Completing the square for H₇⁶⁺ as a pentagonal umbrella

Nucleus 1 (charge 1) is at (0,0,0); nuclei 2–6 (charge 1) are at height z = −1.2, 2.55 from the z axis, at azimuths 0°, 72°, …, 288°; nucleus 7 (charge 1) is at (0,0,2.4). They are held fixed. An electron in ℝ³, at distances r₁, …, r₇ from them, has H = −½Δ − 1/r₁ − … − 1/r₇ in atomic units. We bound its ground energy E from below by an inequality that holds point by point.

Bounds are rounded outwards (lower ones down, upper ones up). Gaps, and the percentages of them closed, come from the printed numbers.

For any real vector field F, ‖∇ψ + Fψ‖² ≥ 0 shows that E is at least the infimum of W = V + ½div F − ½|F|², V being H's potential. With unit vectors uᵢ pointing away from the nuclei, div uᵢ = 2/rᵢ. So F = u₁ + u₂ + u₃ + u₄ + u₅ + u₆ + u₇ cancels V exactly, but reaches |F| = 7 far away and proves only E ≥ −24.5.

The point group C₅v makes the sites within {2–6} equivalent. The distances are
site | to 1 | to 2 | to 3 | to 4 | to 5 | to 6 | to 7
1 | 0 | 2.82 | 2.82 | 2.82 | 2.82 | 2.82 | 2.4
2 | 2.82 | 0 | 2.998 | 4.85 | 4.85 | 2.998 | 4.41
7 | 2.4 | 4.41 | 4.41 | 4.41 | 4.41 | 4.41 | 0

Keep those cusps but let F = Σ fᵢuᵢ weaken with tᵢ = rᵢ/(rᵢ + 3). Then V + ½div F = Σ [(fᵢ − Zᵢ)/rᵢ + ½uᵢ·∇fᵢ], Zᵢ being the charges. Tuning the coefficients, and then searching among round ones nearby, gives
f₁ = 1 − 1.6t₁ − 0.3t₁² + 0.6t₁(t₂+t₃+t₄+t₅+t₆) − 0.3t₁t₇,
f₂ = 1 − 2.4t₂ − 3.4t₂² − 0.1t₂t₁ + 2.8t₂(t₃+t₆) − 0.6t₂(t₄+t₅) + 0.7t₂t₇,
f₇ = 1 − 2t₇ − 1.7t₇² − 0.9t₇t₁ + 0.6t₇(t₂+t₃+t₄+t₅+t₆),
and the others by symmetry. Far away every t is 1, so Σ fᵢ = 1.8 + 5×0.2 + (−0.6) = 2.2 and W = −2.42. At some nearer points, in floating point, with W from the two rounded columns before it:
point | all tᵢ | all fᵢ | V + ½div F | ½F² | W
centroid | 0.15 0.47 0.47 0.47 0.47 0.47 0.49 | 0.94 0.25 0.25 0.25 0.25 0.25 0.23 | −2.482 | 0.359 | −2.841
midway 1–7 | 0.29 0.54 0.54 0.54 0.54 0.54 0.29 | 0.96 0.09 0.09 0.09 0.09 0.09 0.68 | −2.149 | 0.171 | −2.320
midway 1–2 | 0.32 0.32 0.46 0.55 0.55 0.46 0.52 | 0.86 0.60 0.18 0.13 0.13 0.18 0.08 | −2.457 | 0.157 | −2.614
midway 2–3 | 0.44 0.33 0.33 0.56 0.61 0.56 0.58 | 0.79 0.54 0.54 −0.02 0.16 −0.02 −0.14 | −2.279 | 0.320 | −2.599
midway 2–7 | 0.32 0.42 0.50 0.58 0.58 0.50 0.42 | 0.91 0.39 0.14 0.06 0.06 0.14 0.38 | −2.165 | 0.663 | −2.828
At a nucleus W stays finite, but can depend on the direction of approach: −2.83 ± 0.004 at 1, −2.60 ± 0.25 at 2 and −2.44 ± 0.35 at 7. The lowest value that a search finds is −2.854, at the distances 1.1, 2.6, 2.6, 2.5, 2.6, 2.6, 3.5 from the nuclei. Points prove nothing between them, so interval arithmetic covers space, up to symmetry, with about 20000 boxes, and proves W ≥ −2.86 in all of them and beyond. Hence E ≥ −2.86.

W is concave in the coefficients, so tuning them is a convex problem. The proved floors below come from unrounded coefficients, tuned with a penalty on their size and a margin far away to spare boxes; the last column is the optimum without those, on sample points and uncertified. If ten million boxes give no proof, the penalty is raised, and the table counts only the last try. Gaps are measured from the top of −2.7089 ≤ E ≤ −2.7062, which 17 Sturmian shells give in 3.3 s.
terms in fᵢ | coefficients | E ≥ | gap/(−E) | boxes | time | optimum
tᵢ | 3 | −3.94 | 46% | 3000 | 0.7 s | −3.89
up to tᵢ² | 6 | −3.26 | 20% | 1000000 | 3.8 s | −3.24
up to tᵢ⁴ | 12 | −2.89 | 6.8% | 100000 | 1.6 s | −2.86
up to tᵢ², tᵢtⱼ | 14 | −2.76 | 2.0% | 9000000 | 89 s | −2.753
up to tᵢ³, tᵢtⱼ | 17 | −2.759 | 2.0% | 3000000 | 33 s | −2.745
up to tᵢ⁴, tᵢtⱼ, tᵢ²tⱼ, tᵢtⱼ² | 36 | −2.738 | 1.2% | 6000000 | 64 s | −2.715

From the optimum −3.24, two more powers of tᵢ close 71% of the gap, and the products tᵢtⱼ instead close 91%. Leaving out one product and its symmetric partners lowers the optimum −2.753 to −2.838 for t₂t₄ (4.85 apart), −2.806 for t₁t₂ (2.82 apart), −2.802 for t₁t₇ (2.4 apart) and −2.778 for t₂t₇ (4.41 apart), but widens the fourth row's optimal gap by under a fifth for t₂t₃ (2.998 apart).